The order of the low levels of BeH₃⁵⁺ (line, R = 0.8 bohr)

Two electrons move in the continuum around fixed nuclei: H(1), Be, H(2) and H(3) lie on a line in that order, with spacing R, where R = 0.8. In atomic units Ĥ = h₁ + h₂ + 1/r₁₂, with h = −∇²/2 − 1/r_H(1) − 4/r_Be − 1/r_H(2) − 1/r_H(3). Energies omit the nuclear repulsion, 1/0.8 + 2·4/0.8 + 1/1.6 + 4/1.6 + 1/2.4 ≈ 14.792. The point group is C∞v, of whose rotations about the z axis only multiples of 45° are used to sort the states. Levels are numbered 1¹Σ⁺, 2¹Σ⁺, … in each sector. How much of their order can be proved?

Bounds are rounded outwards (lower ones down, upper ones up). Gaps come from the printed numbers.

The states of h below −1.19 are counted by the eigenvalues above 1 of its Birman–Schwinger kernel. Expanding that in 2024 Sturmians, with a bound on the rest, shows that eigenvalue number 31 is at most 0.951, so there are only 30: 10×σ + 6×π + 3×δ + φ. Gaussian orbitals |i⟩ approximate those, and 6×σ + 3×π + δ more allow for correlation. Bounds on their residuals prove h ≥ Σ eᵢ|i⟩⟨i| − 1.19(1 − P), where P projects on all 44. These are the main ones used below, with their radius about the centre of charge, their mean inverse distance from each kind of centre (which shows where they sit) and their e:

orbital | √⟨r²⟩ | ⟨1/r_H(1)⟩ | ⟨1/r_Be⟩ | ⟨1/r_H(2)⟩ | ⟨1/r_H(3)⟩ | e
1σ | 0.483 | 1.25 | 4.01 | 1.27 | 0.63 | −11.131
2σ | 1.00 | 0.97 | 1.22 | 1.76 | 1.07 | −5.388
3σ | 1.33 | 1.40 | 1.30 | 0.79 | 0.63 | −4.362
1π | 1.10 | 0.87 | 1.21 | 0.93 | 0.60 | −4.271
4σ | 1.6 | 0.67 | 0.83 | 0.85 | 1.11 | −3.072
2π | 1.7 | 0.65 | 0.69 | 0.74 | 0.67 | −2.614
5σ | 2.0 | 0.62 | 0.69 | 0.91 | 0.66 | −2.597
1δ | 1.9 | 0.56 | 0.64 | 0.60 | 0.48 | −2.325

Without repulsion a configuration has its bare energy, the sum of its e. A state with an electron outside P is only known to lie above −11.131 − 1.19 = −12.321, a ceiling on every bound from these orbitals. Bazley's projection restores part of the repulsion: by Cauchy–Schwarz, 1/r₁₂ is at least the operator that is (Q r₁₂ Q)⁻¹ on a set Q of configurations and 0 elsewhere, so that replacement lowers every level. Here Q holds all 1936 products, and the true Ĥ in the same space gives upper bounds (30 s). Each gap is relative to the level's distance below the one-electron ion at −11.127.

level | leading configuration (uncertified) | its bare energy | lower | upper | gap
1¹Σ⁺ | (1σ)² 98% | −11.131 − 11.131 = −22.262 | −20.069 | −19.889 | 2.1%
1³Σ⁺ | 1σ 2σ 98% | −11.131 − 5.388 = −16.519 | −15.532 | −15.517 | 0.34%
2¹Σ⁺ | 1σ 2σ 96% | −11.131 − 5.388 = −16.519 | −15.383 | −15.338 | 1.1%
2³Σ⁺ | 1σ 3σ 98% | −11.131 − 4.362 = −15.493 | −14.593 | −14.577 | 0.46%
3¹Σ⁺ | 1σ 3σ 94% | −11.131 − 4.362 = −15.493 | −14.419 | −14.359 | 1.9%
1³Π | 1σ 1π 98% | −11.131 − 4.271 = −15.402 | −14.410 | −14.391 | 0.58%
1¹Π | 1σ 1π 95% | −11.131 − 4.271 = −15.402 | −14.297 | −14.254 | 1.4%
3³Σ⁺ | 1σ 4σ 97% | −11.131 − 3.072 = −14.203 | −13.503 | −13.485 | 0.76%
4¹Σ⁺ | 1σ 4σ 94% | −11.131 − 3.072 = −14.203 | −13.451 | −13.417 | 1.5%
4³Σ⁺ | 1σ 5σ 95% | −11.131 − 2.597 = −13.728 | −13.133 | −13.117 | 0.80%
2³Π | 1σ 2π 96% | −11.131 − 2.614 = −13.745 | −13.111 | −13.093 | 0.92%
2¹Π | 1σ 2π 95% | −11.131 − 2.614 = −13.745 | −13.103 | −13.081 | 1.1%
5¹Σ⁺ | 1σ 5σ 91% | −11.131 − 2.597 = −13.728 | −13.101 | −13.072 | 1.5%
1³Δ | 1σ 1δ 96% | −11.131 − 2.325 = −13.456 | −12.872 | −12.855 | 0.98%
1¹Δ | 1σ 1δ 95% | −11.131 − 2.325 = −13.456 | −12.870 | −12.852 | 1.0%

The same calculation puts every other level at −12.771 or above, so exactly 5·1 + 3·2 + 4·3 + 3·6 = 41 states lie lower, counting each level's spin and spatial degeneracy. The proved order is 1¹Σ⁺ < 1³Σ⁺ < 2¹Σ⁺ < 2³Σ⁺ < {3¹Σ⁺, 1³Π} < 1¹Π < 3³Σ⁺ < 4¹Σ⁺ < 4³Σ⁺ < {2³Π, 2¹Π, 5¹Σ⁺} < {1³Δ, 1¹Δ}, with overlapping enclosures in braces.

Separate Temple–Lehmann bounds with correlated Gaussians narrow 1¹Σ⁺ to [−19.8993781, −19.8993641], 1³Σ⁺ to [−15.519218, −15.518675] and 1³Π to [−14.393951, −14.393353].

Where one configuration makes up at least half of both a triplet and a singlet of the same symmetry, the best of these enclosures test Hund's rule. The means are those of the pure configuration in each spin:

configuration | levels | ⟨r₁₂⟩ | ⟨1/r₁₂⟩ | singlet − triplet | lower level
1σ 2σ | 1³Σ⁺, 2¹Σ⁺ | 1.13, 1.03 | 1.04, 1.28 | [0.135675, 0.181218] | triplet
1σ 3σ | 2³Σ⁺, 3¹Σ⁺ | 1.25, 1.21 | 0.937, 1.21 | [0.158, 0.234] | triplet
1σ 1π | 1³Π, 1¹Π | 1.13, 1.04 | 1.06, 1.26 | [0.096353, 0.139951] | triplet
1σ 4σ | 3³Σ⁺, 4¹Σ⁺ | 1.63, 1.61 | 0.739, 0.818 | [0.034, 0.086] | triplet
1σ 5σ | 4³Σ⁺, 5¹Σ⁺ | 1.95, 1.94 | 0.640, 0.694 | [0.016, 0.061] | triplet
1σ 2π | 2³Π, 2¹Π | 1.73, 1.72 | 0.680, 0.699 | [−0.010, 0.030] | undecided
1σ 1δ | 1³Δ, 1¹Δ | 1.83, 1.83 | 0.634, 0.642 | [−0.015, 0.020] | undecided